Ground-state bootstrap of a soft mode with three components

On the whole of ℝ³, with ħ = 1, H = ½(p_x² + p_y² + p_z²) + V and
  V = −0.5(x² + y² + z²) + (x² + y² + z²)² − 2(x²y² + x²z² + y²z²) + 0.1(x² + y² + z²)³.
Bound the ground energy E₀ on both sides.

Bounds, including derived ones, are rounded outwards (lower ones down, upper ones up). Widths, growth factors and percentages come from the printed numbers, and keep two significant digits.

Expanded, V = 0.1x⁶ + 0.3x⁴y² + 0.3x⁴z² + 0.3x²y⁴ + 0.6x²y²z² + 0.3x²z⁴ + 0.1y⁶ + 0.3y⁴z² + 0.3y²z⁴ + 0.1z⁶ + x⁴ + y⁴ + z⁴ − 0.5x² − 0.5y² − 0.5z². The ground state is invariant under z → −z, y → −y, x → −x, (y, z) → (z, y) and (x, y) → (y, x). The partial derivatives of V are
  V_x = 0.6x⁵ + 1.2x³y² + 1.2x³z² + 0.6xy⁴ + 1.2xy²z² + 0.6xz⁴ + 4x³ − x
  V_y = 0.6x⁴y + 1.2x²y³ + 1.2x²yz² + 0.6y⁵ + 1.2y³z² + 0.6yz⁴ + 4y³ − y
  V_z = 0.6x⁴z + 1.2x²y²z + 1.2x²z³ + 0.6y⁴z + 1.2y²z³ + 0.6z⁵ + 4z³ − z
Stationarity, ⟨[H, O]⟩ = 0, gives
  O = xp_x: ⟨p_x²⟩ = 0.6⟨x⁶⟩ + 1.2⟨x⁴y²⟩ + 1.2⟨x⁴z²⟩ + 0.6⟨x²y⁴⟩ + 1.2⟨x²y²z²⟩ + 0.6⟨x²z⁴⟩ + 4⟨x⁴⟩ − ⟨x²⟩
So E₀ = ⟨ε⟩, with ε = 0.4x⁶ + 1.2x⁴y² + 1.2x⁴z² + 1.2x²y⁴ + 2.4x²y²z² + 1.2x²z⁴ + 0.4y⁶ + 1.2y⁴z² + 1.2y²z⁴ + 0.4z⁶ + 3x⁴ + 3y⁴ + 3z⁴ − x² − y² − z².

Every state has ⟨O†O⟩ ≥ 0, and the ground state also has ⟨O†[H, O]⟩ ≥ 0, as O cannot lower its energy. For O = ∂_x + W, with a polynomial W, these are ⟨P⟩ ≥ 0 and ⟨N⟩ ≥ 0, where
  P = xV_x + W² − W_x, N = ½V_xx − 2WV_x + 0.5|∇W|², and likewise in the other variables.

From below:
  O = ∂_x + 1.3x + 0.4x³: P₁ = 0.76x⁶ + 1.2x⁴y² + 1.2x⁴z² + 0.6x²y⁴ + 1.2x²y²z² + 0.6x²z⁴ + 5.04x⁴ − 0.51x² − 1.3
  O = ∂_y + 1.3y + 0.4y³: P₂ = 0.6x⁴y² + 1.2x²y⁴ + 1.2x²y²z² + 0.76y⁶ + 1.2y⁴z² + 0.6y²z⁴ + 5.04y⁴ − 0.51y² − 1.3
  O = ∂_z + 1.3z + 0.4z³: P₃ = 0.6x⁴z² + 1.2x²y²z² + 1.2x²z⁴ + 0.6y⁴z² + 1.2y²z⁴ + 0.76z⁶ + 5.04z⁴ − 0.51z² − 1.3
  ε − 0.5P₁ − 0.5P₂ − 0.5P₃ = 0.02x⁶ + 0.3x⁴y² + 0.3x⁴z² + 0.3x²y⁴ + 0.6x²y²z² + 0.3x²z⁴ + 0.02y⁶ + 0.3y⁴z² + 0.3y²z⁴ + 0.02z⁶ + 0.48x⁴ + 0.48y⁴ + 0.48z⁴ − 0.745x² − 0.745y² − 0.745z² + 1.95
This equals 1.43 + Σ vᵀGv, where the positive pivots of G's Gaussian elimination show that it is a sum of squares:
  v = (z², y², x², 1), G = [0.5252, 0.426, 0.238, −0.465; 0.426, 0.5252, 0.238, −0.465; 0.238, 0.238, 0.48, −0.3725; −0.465, −0.465, −0.3725, 0.52], pivots ≈ 0.53, 0.18, 0.36, 0.011
  v = (xz², xy², x³), G = [0.2432, −0.22, −0.013; −0.22, 0.2432, −0.013; −0.013, −0.013, 0.02], pivots ≈ 0.24, 0.044, 0.0054
  v = (yz², y³, x²y, y), G = [0.2812, 0.0095, 0.26, −0.213; 0.0095, 0.02, 0.0284, −0.0226; 0.26, 0.0284, 0.326, −0.238; −0.213, −0.0226, −0.238, 0.185], pivots ≈ 0.28, 0.020, 0.066, 0.0016
  v = (z³, y²z, x²z, z), G = [0.02, 0.0094, 0.0284, −0.0226; 0.0094, 0.281, 0.26, −0.213; 0.0284, 0.26, 0.326, −0.238; −0.0226, −0.213, −0.238, 0.185], pivots ≈ 0.020, 0.28, 0.066, 0.0015
Hence E₀ ≥ 1.43.

From above:
  O = ∂_x + 3x: N₄ = −3.6x⁶ − 7.2x⁴y² − 7.2x⁴z² − 3.6x²y⁴ − 7.2x²y²z² − 3.6x²z⁴ − 22.5x⁴ + 1.8x²y² + 1.8x²z² + 0.3y⁴ + 0.6y²z² + 0.3z⁴ + 12x² + 4
  O = ∂_y + 3y: N₅ = −3.6x⁴y² − 7.2x²y⁴ − 7.2x²y²z² − 3.6y⁶ − 7.2y⁴z² − 3.6y²z⁴ + 0.3x⁴ + 1.8x²y² + 0.6x²z² − 22.5y⁴ + 1.8y²z² + 0.3z⁴ + 12y² + 4
  O = ∂_z + 3z: N₆ = −3.6x⁴z² − 7.2x²y²z² − 7.2x²z⁴ − 3.6y⁴z² − 7.2y²z⁴ − 3.6z⁶ + 0.3x⁴ + 0.6x²y² + 1.8x²z² + 0.3y⁴ + 1.8y²z² − 22.5z⁴ + 12z² + 4
  −ε − 0.15N₄ − 0.15N₅ − 0.15N₆ = 0.14x⁶ + 0.42x⁴y² + 0.42x⁴z² + 0.42x²y⁴ + 0.84x²y²z² + 0.42x²z⁴ + 0.14y⁶ + 0.42y⁴z² + 0.42y²z⁴ + 0.14z⁶ + 0.285x⁴ − 0.63x²y² − 0.63x²z² + 0.285y⁴ − 0.63y²z² + 0.285z⁴ − 0.8x² − 0.8y² − 0.8z² − 1.8
This equals −2.84 + Σ vᵀGv:
  v = (z², y², x², 1), G = [0.445, 0.275, 0.035, −0.4245; 0.275, 0.905, 0.275, −0.82; 0.035, 0.275, 0.685, −0.555; −0.4245, −0.82, −0.555, 1.04], pivots ≈ 0.45, 0.74, 0.59, 0.030
  v = (xz², x³, x), G = [0.42, 0.21, −0.35; 0.21, 0.14, −0.2; −0.35, −0.2, 0.31], pivots ≈ 0.42, 0.035, 4.8×10⁻⁴
  v = (y³, x²y + yz², y), G = [0.14, 0.21, −0.31; 0.21, 0.42, −0.59; −0.31, −0.59, 0.84], pivots ≈ 0.14, 0.11, 0.0048
  v = (z³, z), G = [0.14, −0.08; −0.08, 0.049], pivots ≈ 0.14, 0.0033
Hence E₀ ≤ 2.84.

Give weight 1 to x, y and z and weight 3 to each momentum. Both conditions, for all O up to a total weight, and stationarity, for products of two such O, form a semidefinite program in the moments. Its least and greatest ⟨H⟩ bound E₀, and its duals are checked exactly. The width between the bounds is relative to the zero-point energy, E₀ − min V ≈ 1.93.

constraints | free moments | lower | upper | width | seconds
⟨V⟩ with position moments only | 6 | −0.1585 | none | — | 0.04
weight 3, without ⟨O†[H, O]⟩ ≥ 0 | 6 | 1.49 | none | — | 0.09
weight 3 (23 operators) | 8 | 1.49 | 2.68 | 0.62 | 0.1
weight 4 (47 operators) | 16 | 1.756 | 1.819 | 0.033 | 0.3
weight 5 (86 operators) | 26 | 1.77023 | 1.7728 | 0.0013 | 0.5
weight 6 (150 operators) | 40 | 1.770804 | 1.770902 | 5.1×10⁻⁵ | 1
weight 7 (249 operators) | 61 | 1.77082562 | 1.77082585 | 1.2×10⁻⁷ | 3

Trial states give E₀ ≤ 1.7758 (Hartree product) and E₀ ≤ 1.77082573 (24 oscillator states a variable). The bootstrap's upper bound passes the first at weight 5.

With constraints left out at weight 5, each bound's distance from the opposite end of the best interval, [1.77082562, 1.77082573], grows by the factor in brackets:

restriction | lower | upper
momenta appear in no product | 1.7634 (×12) | 2.26 (×250)
no O above weight 3 mixes variables | 1.739 (×53) | 2.00 (×120)
no O above weight 3 mixes three variables | 1.77017 (×1.1) | 1.7736 (×1.4)
⟨O†[H, O]⟩ ≥ 0 only to weight 4, stationarity kept | 1.7663 (×7.6) | 1.7752 (×2.2)
⟨O†O⟩ only to weight 4 | 1.7631 (×13) | 1.802 (×16)

The same constraints bound other means. The further columns are uncertified.

mean of | certified at weight 5 | a loose optimum at weight 3, without ⟨O†[H, O]⟩ ≥ 0 | Hartree product state
x² | [0.2811, 0.2829] | 0.3544 | 0.28
x²y² | [0.0754, 0.0768] | 0.13 | 0.079
x⁴ | [0.2090, 0.2105] | 0.1256 | 0.21
p_x² | [0.9212, 0.9226] | 0.86 | 0.92

The loose optimum has ⟨x⁴⟩/⟨x²⟩² = 1.00, as if |x| took a single value, while the true ratio is in [2.611, 2.664]. A Gaussian with variances 0.26, 0.26 and 0.26 gives E₀ ≤ 1.8453, above the best upper bound by 3.9% of the zero-point energy. The harmonic approximation min V + ½Σω, with min V ≈ −0.158 and ω ≈ 1.26, 1.26, 1.56, gives 1.882, which is provably too high.